Counting the vibrational levels of ⁸⁶Sr²⁺–²⁰Ne

Let ρ = r/(2.6 Å) > 0 be the scaled separation in ⁸⁶Sr²⁺–²⁰Ne, and u = 1/ρ. Without rotation, in cm⁻¹,

H = −B d²/dρ² + V, B = 0.1537, V = −2520u⁴ + 4940u⁶ − 18940u⁸ + 24890u¹⁰ − 11980u¹² + 2040u¹⁴.

B belongs to the reduced mass 16.22 daltons. V was fitted to counterpoise-corrected CCSD(T) energies in a diffuse triple-zeta basis from 2.3 to 6.4 Å (rms error 0.5% of the depth), so its coefficients are not the true long-range constants. The rounded numbers define H, whose continuum starts at 0.

Bound the number N of negative eigenvalues, and the scattering length of this model. All claims are about this model, not about experiment.

Bounds on the scattering length, and figures marked "at least" or "at most", are rounded outwards (lower ones down, upper ones up).

The substitution ψ(ρ) = ρφ(u) turns ⟨H⟩/B into ∫(φ′² + qφ²)du, where bound states have φ(0) = 0, and

q = V/(Bu⁴) ≈ −16400 + 32140u² − 123200u⁴ + 161900u⁶ − 77940u⁸ + 13270u¹⁰.

The long tail is now a finite well, since q ≥ 0 beyond u ≈ 1.14511. Bargmann's bound is the integral of u|q| over that well, about 10749.65 − 13816.19 + 46307.1 − 59848.23 + 30218.36 − 5622.9 = 7987.79, so N ≤ 7987.

The curve Au⁶ − Cu⁴ is solvable at zero energy, by u·exp(−√(A/B)u²/2) times Laguerre polynomials, and gains a level each time C/√(AB) passes 3, 7, 11, …. It lies under V for A = 2500 and C = 4194, as 1674 + 2440u² − 18940u⁴ + 24890u⁶ − 11980u⁸ + 2040u¹⁰ ≥ 0. Then C/√(AB) = 213.95, so N ≤ 53.

By Sturm's oscillation theorem, N is the number of nodes of the solution of φ″ = qφ that decays into the repulsive wall; it need not vanish at u = 0. Enclose q between staircases and integrate from a point beyond which q ≥ 0. The higher staircase, started with φ = 0, raises H and can only lose nodes. The lower one, started with φ′ = 0, can only gain them. On 4 steps of 0.29, with the phase 0.29√(−q) of each step in units of π:

u | q at most | phase | nodes so far | q at least | phase | nodes so far
1.16 to 0.87 | 1300 | – | 0 | −14800 | 11.23 | 11
0.87 to 0.58 | −14300 | 11.04 | 11 | −15600 | 11.53 | 23
0.58 to 0.29 | −13700 | 10.80 | 22 | −14500 | 11.12 | 34
0.29 to 0 | −14400 | 11.08 | 33 | −16400 | 11.82 | 46

These staircases give 33 ≤ N ≤ 46. Once the two counts agree, no level crosses zero between the staircases, and the scattering length −2.6φ′(0)/φ(0) Å lies between theirs. Starting from u = 1.3:

steps | N | scattering length (Å) | time
16 | 39 to 43 | no bound | 50 ms
64 | 41 to 42 | no bound | 200 ms
256 | 41 to 42 | no bound | 20 ms
1024 | 41 to 42 | no bound | 60 ms
4096 | 41 to 42 | no bound | 300 ms
16384 | 41 to 42 | no bound | 1.1 s
65536 | 41 to 42 | no bound | 4.2 s

The count for ⁸⁶Sr²⁺–²⁰Ne stays undecided between 41 and 42. Some other isotopes, with 65536 steps:

pair | B | semiclassical | N | scattering length (Å)
⁸⁸Sr²⁺–²⁰Ne | 0.1531 | 42.08 | 42 | [1260, 1276]
⁸⁷Sr²⁺–²¹Ne | 0.1475 | 42.87 | 42 | [−778.9, −772.7]
⁸⁸Sr²⁺–²¹Ne | 0.1471 | 42.93 | 42 | [−1457, −1437]
⁸⁶Sr²⁺–²²Ne | 0.1424 | 43.62 | 43 | [−144.0, −142.7]
⁸⁸Sr²⁺–²²Ne | 0.1418 | 43.72 | 43 | [−281.6, −279.8]

Gaps and ratios use the printed bounds unless stated. Intermediate decimals and uncertified values are each rounded from full precision.